Zero-point energy of HBaF with the exact kinetic energy

In HBaF, let ρ₁ and ρ₂ be the vectors from the central Ba to H and F, in units of 2.31 and 2.199 Å, and θ the angle between them. Put uᵢ = 1/|ρᵢ|, zᵢ = 1 − uᵢ and d = cos θ + 0.441. With the commonest isotopes and the centre of mass removed, in cm⁻¹,

H = −3.135∇₁² − 0.1835∇₂² − (0.1514∇₁ + 0.159∇₂)² + V₁ + V₂ + (3.135u₁² + 0.1835u₂²)(2020d² − 740d³) + W,
V₁ = 95300z₁² − 16100z₁³ + 10000z₁⁶,
V₂ = 239000z₂² − 257000z₂³ + 6000000z₂⁶,
W = 24000z₁z₂ + 9300z₁u₁d + 10000z₂u₁d.

The potential was fitted to B3LYP/def2-TZVPP gradients near equilibrium, except for the sixth powers, which were added to keep each Vᵢ above most of its quadratic term. The rounded numbers define H. Bound the lowest of its levels E₀ ≤ E₁ ≤ … with zero angular momentum. All claims are about this model, not about experiment.

Bounds, including any figure marked "at least", are rounded outwards (lower ones down, upper ones up), and the coefficients of inequalities in the safe direction. Gaps and percentages come from the printed bounds.

Three steps lead to a solvable operator below H. The term with the sum of gradients is the central Ba atom's kinetic energy, which is nonnegative and is dropped. By Sturm's theorem V₁ ≥ 86300z₁² and V₂ ≥ 196000z₂². And completing squares, 24000z₁z₂ ≥ −4810z₁² − 30000z₂², 9300z₁u₁d ≥ −22700z₁² − 305·3.135u₁²d² and 10000z₂u₁d ≥ −26200z₂² − 305·3.135u₁²d²; the bend on the other bond is lowered by the same 610d², to match.

At zero angular momentum ψ depends only on the lengths ρᵢ and on c = cos θ, and on ρ₁ρ₂ψ each −∇ᵢ² acts as −∂²/∂ρᵢ² + uᵢ²L², with L² = −∂_c(1 − c²)∂_c. What is left therefore separates, since both bonds see the same angular operator L² + 1410d² − 740d³. Its lowest levels λ are at least 32.66, 98.13 and 161.61, as found in Legendre polynomials with the potential among high degrees replaced by its minimum.

Each bond is then a Kratzer problem k(−∂²/∂ρ² + λu²) + Dz², with levels D(1 − g/n²) for g = D/k and n = v + ½ + √(g + λ + ¼), v = 0, 1, …. For Ba–H, k = 3.135 and D = 86300 − 4810 − 22700 = 58790, so g ≈ 18752.8 and the lowest has n − √g ≈ 0.620109 and an energy of at least 528.84. For Ba–F, k = 0.1835 and D = 196000 − 30000 − 26200 = 139800, so g ≈ 761853 and the lowest has n − √g ≈ 0.518852 and an energy of at least 166.05. Adding the two bonds' energies at the same λ, for quanta (v₁, v₂, angular), gives E₀ ≥ 694.89 from (0, 0, 0), E₁ ≥ 908.48 from (0, 0, 1), E₂ ≥ 1014.11 from (0, 1, 0) and E₃ ≥ 1114.26 from (0, 0, 2) (100 ms).

That bound on E₀ is 203 under the best upper bound below, or 23% of E₀. In the best trial state below (uncertified), the central atom's kinetic energy accounts for 17 of it, the lowered stretching curves for 46 and the cross terms for 122; the other 18 is gained by relaxing the state.

Temple's inequality needs a bound on E₁ above E₀ ≈ 897.6, and 908.48 leaves a margin of only 11. Call the separable operator H₀. The levels of H₀ + t(H − H₀) rise with t, so a lower bound at one t holds at all larger t, and for H. If at some t a level's Ritz value is under the known bound on the next, Lehmann's method bounds that level and all lower ones from below. Starting from the separable state (0, 1, 0), with 520 functions (29 s):

t | known | Ritz value of the level beneath, at this t | new bounds
0.36 | E₂ ≥ 1014.11 | 1003.0 | E₁ ≥ 1002.4

Now take ρ₁^174.4 exp(−174ρ₁) ρ₂^1070.8 exp(−1070ρ₂) (1 − cos θ)^29(1 + cos θ)^11 times a polynomial in ρ₁, ρ₂ and cos θ. All integrals are rational multiples of its norm (4.2 s). The Ritz energy ε is an upper bound, and with E₁ ≥ 1002.4 and the variance σ², Temple's lower bound is ε − σ²/(1002.4 − ε), provided that the denominator is positive.

degree | functions | ε | σ² | Temple's bound | gap/E₀
0 | 1 | 902 | 3919 | 862 | 4.5%
2 | 10 | 898.1 | 391.7 | 894.3 | 0.42%
4 | 35 | 897.69 | 59.87 | 897.11 | 0.065%
6 | 84 | 897.65 | 15.38 | 897.49 | 0.018%
8 | 165 | 897.639 | 4.656 | 897.594 | 0.0050%
10 | 286 | 897.637 | 1.604 | 897.621 | 0.0018%

So 897.621 ≤ E₀ ≤ 897.637 for HBaF. The harmonic frequencies of this H are 1098.94, 447.95 and 262.13, and half their sum, 904.51, is too high by at least 6.8. The best state has ⟨z₁⟩ = 0.00780, ⟨z₂⟩ = 0.00144 and ⟨d⟩ = −0.0053, uncertified.

Gaps and ratios use the printed bounds unless stated. Intermediate decimals and uncertified values are each rounded from full precision, but the half sum and the gain from relaxing use the printed ones. The final lower bound is the row of degree 10.